Two-electron density-matrix bounds for HOS with S–O–H at 135°, (9e, 7o)

The model geometry is Cs, with these bond lengths in Å: S–O 1.64; O–H 0.97. Angle: H–O–S 108°. From there the angle S–O–H is set to 135°. H is the Coulomb Hamiltonian of 9 electrons in the 7 natural orbitals of a ²A″ CASSCF/def2-SVP solution, with 8 inner orbitals (7 a′, 1 a″) kept full. This finite model is defined by its integrals in double precision, and its lower bounds say nothing about the continuum.

Orbitals (Cs labels; main atomic weights):
1 (a′): S 3s
2 (a″): π(S–O); O 2p 83%, S 3p 16%
3 (a′): σ(O–H); O 2p 64%, H 1s 28%
4 (a′): σ(S–O); O 2p 62%, S 3p 31%
5 (a″): π*(S–O); S 3p 84%, O 2p 16%
6 (a′): σ*(S–O); S 3p 53%, O 2p 17%, non-valence 14%
7 (a′): σ*(O–H); H 1s 57%, O 2p 23%, non-valence 11%

The determinant Φ with occupations |2222100⟩ and unpaired spins up lies at −472.7125 hartree. E is H's lowest doublet eigenvalue, in millihartree (mEh) from there, and −E will be called the correlation energy. How closely does each positivity condition bound E, and what does it forbid?

Energy bounds are rounded outwards (lower ones down, upper ones up). The gaps and percentages that follow come from the printed numbers, and are rounded down where marked ≥.

⟨H⟩ is linear in the one- and two-electron density matrices (the moments), so its minimum under conditions that every state obeys is a lower bound, here certified in interval arithmetic. The minimizing moments are called the optimum. With annihilators a, occupations n = a†a and their total N, ⟨B†B⟩ ≥ 0 for any linear combination B of monomials aa (D), a†a† (Q) or a†a (G). For aaa (T1) or a†aa (T2), the three-electron terms cancel in ⟨B†B + BB†⟩ ≥ 0. With S_z = S = 1/2, the sum rules are ⟨X(N↑ − 5)⟩ = ⟨X(N↓ − 4)⟩ = ⟨XS₊⟩ = 0 for X = 1 or a†a. They fix 10 ↑↑, 20 ↑↓ and 6 ↓↓ electron pairs, and 1, 6 and 3 hole pairs. The 923 distinct moments fill blocks of these sizes.
operators | A′ | A″
D, Q, ΔS_z = 0 | 29 | 20
D, Q, ΔS_z = ±1 | 11 | 10
G, ΔS_z = 0 | 58 | 40
G, ΔS_z = ±1 | 29 | 20
T1, ΔS_z = ±1/2 | 75 | 72
T1, ΔS_z = ±3/2 | 15 | 20
T2, ΔS_z = ±1/2 | 260 | 230
T2, ΔS_z = ±3/2 | 75 | 72

H couples Φ by V = 179 mEh to a function with occupations |2220120⟩ that lies Δ = 1560 above it, so those two alone reach about Δ/2 − √(V² + Δ²/4) = −20. Full CI (240 ²A″ functions) gives a state Ψ with the leading weights |2222100⟩ 0.966, |2220120⟩ 0.0091, |2121210⟩ 0.0084, |2202102⟩ 0.0069, |2211111⟩ 0.0042, |2112201⟩ 0.0012 and occupations 1.999, 1.989, 1.978, 1.967, 1.011, 0.036, 0.022. Ψ proves E ≤ −67.2957 and is numerically exact, so a lower bound's gap to that is its own slack. Among cheaper upper bounds, CISD (73 functions) gives −65.1, CISDT (170 functions) gives −65.89 and CISDTQ (231 functions) gives −67.272, with excitations counted by orbital occupations.

In the ladder, Pauli caps each spin orbital at one electron. An eigenvalue is the least value of a condition's mean square over B with coefficients of norm 1, and the last column has those below −10⁻⁵ of the next two conditions, at each optimum.
conditions | E ≥ | gap | gap over −E | seconds | eigenvalues
D | −7331 | 7263.7043 | 10794% | 0.6 | Q −3.5, G −16
D+Pauli | −5099 | 5031.7043 | 7477% | 0.4 | Q −1.0, G −6.4
DQ | −292 | 224.7043 | 334% | 0.6 | G −0.60, T1 −0.17
DG | −76.42 | 9.1243 | 14% | 0.8 | Q −0.015, T1 −0.012
DQG | −70.64 | 3.3443 | 5.0% | 0.9 | T1 −0.0030, T2 −0.0043
DQG+T1 | −68.743 | 1.4473 | 2.2% | 2.0 | T2 −0.00091
DQG+T2 | −67.4387 | 0.1430 | 0.21% | 10 | –
DQG+T1+T2 | −67.4387 | 0.1430 | 0.21% | 13 | –

D alone lets orbital 1 [S 3s] hold 4.35 electrons, and Pauli closes 31% of the D gap.

The D+Pauli optimum violates Q, for example on orbitals 1 [S 3s] and 5 [π*(S–O)]. For B = a†₁↑a†₅↑, B†B = (1−n₁↑)(1−n₅↑) = 1 − n₁↑ − n₅↑ + n₁↑n₅↑ has the rounded mean 0.000 in Ψ, but −0.847 in that optimum. In all, Q closes 96% of the D+Pauli gap. Imposing this inequality alone gives E ≥ −4998, or 2.1% of the gain from Q. All of Q on these 2 orbitals gives E ≥ −4394, or 15% of that gain.

The DQ optimum violates G, for example on orbitals 2 [π(S–O)], 4 [σ(S–O)], 5 [π*(S–O)] and 6 [σ*(S–O)]. Take B₁ = a†₅↓a₂↓, B₂ = a†₄↓a₆↓ and B₃ = a†₄↑a₆↑.
rounded mean of | Ψ | DQ
B₁†B₁ = n₂↓(1−n₅↓) = n₂↓ − n₂↓n₅↓ | 0.989 | 0.878
B₂†B₂ = (1−n₄↓)n₆↓ = n₆↓ − n₄↓n₆↓ | 0.015 | 0.070
B₃†B₃ = (1−n₄↑)n₆↑ = n₆↑ − n₄↑n₆↑ | 0.017 | 0.069
B₁†B₂ = a†₂↓a₅↓a†₄↓a₆↓ = a†₂↓a†₄↓a₆↓a₅↓ | −0.058 | −0.244
B₁†B₃ = a†₂↓a₅↓a†₄↑a₆↑ = a†₂↓a†₄↑a₆↑a₅↓ | −0.070 | −0.249
B₂†B₃ = a†₆↓a₄↓a†₄↑a₆↑ = −a†₄↑a†₆↓a₆↑a₄↓ | 0.006 | 0.001
For B = B₁ + 2B₂ + 2B₃, the last column gives ⟨B†B⟩ = 0.878 + 4×0.070 + 4×0.069 − 4×0.244 − 4×0.249 + 8×0.001 = −0.530, against 0.653 in Ψ. In all, G closes 99% of the DQ gap. Imposing this 3×3 block alone gives E ≥ −279, or 5.9% of the gain from G. All of G on these 4 orbitals gives E ≥ −234.2, or 26% of that gain.

The DG optimum violates Q, for example on orbitals 4 [σ(S–O)] and 6 [σ*(S–O)]. Take B₁ = a†₆↑a†₆↓ and B₂ = a†₄↑a†₄↓.
rounded mean of | Ψ | DG
B₁†B₁ = (1−n₆↑)(1−n₆↓) = 1 − n₆↑ − n₆↓ + n₆↑n₆↓ | 0.975 | 0.972
B₂†B₂ = (1−n₄↑)(1−n₄↓) = 1 − n₄↑ − n₄↓ + n₄↑n₄↓ | 0.010 | 0.007
B₁†B₂ = a₆↓a₆↑a†₄↑a†₄↓ = a†₄↑a†₄↓a₆↓a₆↑ | −0.095 | −0.104
In the last column the cross term's size exceeds the Cauchy–Schwarz limit √(0.972×0.007) = 0.082. For B = B₁ + 7B₂, ⟨B†B⟩ = 0.972 + 49×0.007 − 14×0.104 = −0.141, against 0.135 in Ψ. In all, Q closes 63% of the DG gap. Imposing this 2×2 block alone gives E ≥ −76.05, or 6.4% of the gain from Q. All of Q on these 2 orbitals gives E ≥ −75.86, or 9.7% of that gain.

The DQG optimum violates T1, for example on orbitals 3 [σ(O–H)], 4 [σ(S–O)], 6 [σ*(S–O)] and 7 [σ*(O–H)]. Take B₁ = a₆↓a₃↓a₃↑ and B₂ = a₇↓a₄↓a₃↑ (braces are anticommutators).
rounded mean of | Ψ | DQG
{B₁†, B₁} = n₃↑n₃↓n₆↓ + (1−n₃↑)(1−n₃↓)(1−n₆↓) = 1 − n₃↑ − n₃↓ − n₆↓ + n₃↑n₃↓ + n₃↑n₆↓ + n₃↓n₆↓ | 0.0212 | 0.0202
{B₂†, B₂} = n₃↑n₄↓n₇↓ + (1−n₃↑)(1−n₄↓)(1−n₇↓) | 0.0034 | 0.0019
{B₁†, B₂} = [n₃↑ + (1−n₃↑)]a†₃↓a†₆↓a₇↓a₄↓ = a†₃↓a†₆↓a₇↓a₄↓ | 0.0080 | 0.0084
In the last column the cross term's size exceeds the Cauchy–Schwarz limit √(0.0202×0.0019) = 0.0062. For B = B₁ − 2B₂, ⟨B†B + BB†⟩ = 0.0202 + 4×0.0019 − 4×0.0084 = −0.0058, against 0.0028 in Ψ. In all, T1 closes 57% of the DQG gap. Imposing this 2×2 block alone gains next to nothing. All of T1 on these 4 orbitals gives E ≥ −70.05, or 31% of the gain from T1.

The DQG optimum violates T2, for example on orbitals 3 [σ(O–H)], 4 [σ(S–O)], 6 [σ*(S–O)] and 7 [σ*(O–H)]. Take B₁ = a†₇↑a₆↓a₃↓ and B₂ = a†₇↑a₇↓a₄↓.
rounded mean of | Ψ | DQG
{B₁†, B₁} = n₃↓n₆↓(1−n₇↑) + (1−n₃↓)(1−n₆↓)n₇↑ = n₇↑ + n₃↓n₆↓ − n₃↓n₇↑ − n₆↓n₇↑ | 0.0209 | 0.0195
{B₂†, B₂} = n₄↓(1−n₇↑)n₇↓ + (1−n₄↓)n₇↑(1−n₇↓) | 0.0036 | 0.0021
{B₁†, B₂} = [(1−n₇↑) + n₇↑]a†₃↓a†₆↓a₇↓a₄↓ = a†₃↓a†₆↓a₇↓a₄↓ | 0.0080 | 0.0084
In the last column the cross term's size exceeds the Cauchy–Schwarz limit √(0.0195×0.0021) = 0.0064. For B = B₁ − 2B₂, ⟨B†B + BB†⟩ = 0.0195 + 4×0.0021 − 4×0.0084 = −0.0057, against 0.0033 in Ψ. In all, T2 closes 96% of the DQG gap. Imposing this 2×2 block alone gains next to nothing. All of T2 on these 4 orbitals gives E ≥ −69.210, or 45% of the gain from T2.

The DQG+T1 optimum violates T2, for example on orbitals 1 [S 3s], 2 [π(S–O)], 5 [π*(S–O)] and 6 [σ*(S–O)]. Take B₁ = a†₁↑a₆↓a₅↓ and B₂ = a†₁↑a₂↓a₁↓.
rounded mean of | Ψ | DQG+T1
{B₁†, B₁} = (1−n₁↑)n₅↓n₆↓ + n₁↑(1−n₅↓)(1−n₆↓) = n₁↑ − n₁↑n₅↓ − n₁↑n₆↓ + n₅↓n₆↓ | 0.97628 | 0.97498
{B₂†, B₂} = (1−n₁↑)n₁↓n₂↓ + n₁↑(1−n₁↓)(1−n₂↓) | 0.00021 | 0.00017
{B₁†, B₂} = [(1−n₁↑) + n₁↑]a†₅↓a†₆↓a₂↓a₁↓ = a†₅↓a†₆↓a₂↓a₁↓ | −0.01234 | −0.01606
In the last column the cross term's size exceeds the Cauchy–Schwarz limit √(0.97498×0.00017) = 0.01287. For B = B₁ + 44B₂, ⟨B†B + BB†⟩ = 0.97498 + 1936×0.00017 − 88×0.01606 = −0.10918, against 0.29692 in Ψ. In all, T2 closes 90% of the DQG+T1 gap. Imposing this 2×2 block alone gains next to nothing. All of T2 on these 4 orbitals gives E ≥ −68.723, or 1.5% of the gain from T2.

The optima's moments, here and above, are uncertified. In this selection, n with no arrow counts both spins, and S is an orbital's spin.
rounded mean of | Ψ | DQG+T1+T2 | DQG+T1 | DQG | DQ
n₁ | 1.999 | 1.999 | 1.998 | 1.998 | 1.991
n₂ | 1.989 | 1.989 | 1.987 | 1.986 | 1.881
n₃ | 1.978 | 1.978 | 1.977 | 1.976 | 1.862
n₄ | 1.967 | 1.967 | 1.965 | 1.964 | 1.860
n₅ | 1.011 | 1.011 | 1.012 | 1.013 | 1.117
n₆ | 0.036 | 0.036 | 0.037 | 0.038 | 0.150
n₇ | 0.022 | 0.022 | 0.023 | 0.024 | 0.140
a†₆↑a†₆↓a₄↓a₄↑ | −0.095 | −0.095 | −0.097 | −0.099 | −0.236
a†₇↑a†₇↓a₃↓a₃↑ | −0.084 | −0.084 | −0.084 | −0.088 | −0.225
a†₆↑a†₆↓a₁↓a₁↑ | −0.021 | −0.021 | −0.026 | −0.028 | −0.038
S₄·S₆ | −0.009 | −0.009 | −0.009 | −0.010 | −0.001

So −67.4387 ≤ E ≤ −67.2957. CISD provably holds at least 65.1/70.64 ≥ 92.1% of the correlation energy by DQG, and 65.1/67.4387 ≥ 96.5% by DQG+T1+T2.